Rydberg blockade on an 8×7 array, at detuning Δ = −1

56 atoms sit on a square grid of spacing 1:
  1  2  3  4  5  6  7
  8  9 10 11 12 13 14
 15 16 17 18 19 20 21
 22 23 24 25 26 27 28
 29 30 31 32 33 34 35
 36 37 38 39 40 41 42
 43 44 45 46 47 48 49
 50 51 52 53 54 55 56
A radius of 1.6 blockades 181 pairs. No such pair may be doubly excited. In units of half the Rabi frequency, H = −Σ σˣᵢ − Δk on the allowed configurations, where k counts excited atoms and Δ = −1. Bound the lowest energy E₀.

Bounds, including those on Hψ/ψ, ⟨k⟩ and the cliques' levels, are rounded outwards (lower ones down, upper ones up). Widths come from the printed bounds.

Keeping the blockade only inside the cliques {1,2,8,9}, {3,10}, {4,5,11,12}, {6,7,13,14}, {15,16,22,23}, {17,18,24,25}, {19,26}, {20,21,27,28}, {29,30,36,37}, {31,38}, {32,33,39,40}, {34,35,41,42}, {43,50}, {44,45,51,52}, {46,47,53,54}, {48,49,55,56} enlarges the space, which can only lower the energy. Each clique is then a superatom whose drive grows as √size, with lowest level −(−1 + √(1 + 4×4))/2 > −1.562 and −(−1 + √(1 + 4×2))/2 = −1, so E₀ ≥ −12×1.562 − 4×1 = −22.744. Keeping it inside the larger parts {1…28} and {29…56}, with 16,334 and 16,334 states, certified diagonalization gives E₀ ≥ −9.485 − 9.485 = −18.97.

Off-diagonal elements are ≤ 0, so E₀ ≥ min Hψ/ψ for any ψ > 0 (Barta). The N(k) configurations with k excitations leave at most F(k) atoms free to be excited. Take ψ = 0.41ᵏ. Then Hψ/ψ (last column) is lowest for an excited set that leaves the most free:
k | N | F | −k/0.41 + k − 0.41F ≥
0 | 1 | 56 | −22.96
1 | 56 | 52 | −22.76
2 | 1359 | 48 | −22.56
3 | 18,850 | 44 | −22.36
4 | 166,066 | 42 | −22.98
5 | 977,498 | 38 | −22.78
6 | 3,941,678 | 34 | −22.58
7 | 10,999,618 | 30 | −22.38
8 | 21,243,084 | 28 | −23
9 | 28,177,692 | 24 | −22.8
10 | 25,324,532 | 20 | −22.6
11 | 15,140,108 | 16 | −22.39
12 | 5,884,594 | 14 | −23.01
13 | 1,446,164 | 10 | −22.81
14 | 215,998 | 6 | −22.61
15 | 17,868 | 2 | −22.41
16 | 625 | 0 | −23.03
So this ψ gives E₀ ≥ −23.03. From above, ψ = 0.35ᵏ weights the rows by N×0.1225ᵏ, mostly k = 1 (4.7%), k = 2 (13.9%), k = 3 (23.7%), k = 4 (25.5%), k = 5 (18.4%), k = 6 (9.1%) and k = 7 (3.1%). The unrounded weights give ⟨k⟩ ≥ 3.812, so E₀ ≤ −(−1 + 2/0.35)⟨k⟩ ≤ −17.97.

Now let ψ be any function of k. Barta gives E₀ ≥ −22.68 if every ratio r(k) = ψ(k+1)/ψ(k) has F(k)r(k) ≤ 22.68 + k − k/r(k−1). Rounding each down:
  r(0) = 22.68/56 → 0.405
  r(1) = (22.68 + 1 − 1/0.405)/52 → 0.4079
  r(2) = (22.68 + 2 − 2/0.4079)/48 → 0.412
  r(3) = (22.68 + 3 − 3/0.412)/44 → 0.4181
  then 0.4074, 0.4054, 0.4082, 0.4177, 0.4116, 0.4089, 0.4112, 0.433, 0.4975, 0.9549, 3.6697, 16.7962
and finally 22.68 + 16 − 16/16.7962 ≈ 38 ≥ 0. This is a tridiagonal eigenproblem with squared off-diagonals (k+1)F(k) = 56, 104, 144, 176, 210, 228, 238, 240, 252, 240, 220, 192, 182, 140, 90, 32. Rayleigh's upper bound replaces F(k) by its mean (k+1)N(k+1)/N(k), giving 56, 97.1, 125, 141, 147, 145, 137, 124, 107, 89.9, 72.3, 56.0, 41.5, 29.3, 18.6, 8.95.

Barta's and Rayleigh's bounds, each optimized separately, with parameters counted after symmetry and widths relative to the 17.98 that driving provably gains:
  ψ(k), from the two tridiagonal eigenvalues (16 parameters): [−22.68, −17.98], 26%
The larger parts do better from below, and narrow that to [−18.97, −17.98], 5.5%.

Elsewhere ψ(k) gives [−11.66, −10.50] at Δ = −4, [−29.54, −22.35] at Δ = 0, [−49.29, −37.39] at Δ = 2 and [−321.66, −320.44] at Δ = 20. For large Δ the ends approach −16Δ − 32/Δ and −16Δ − 8.95/Δ.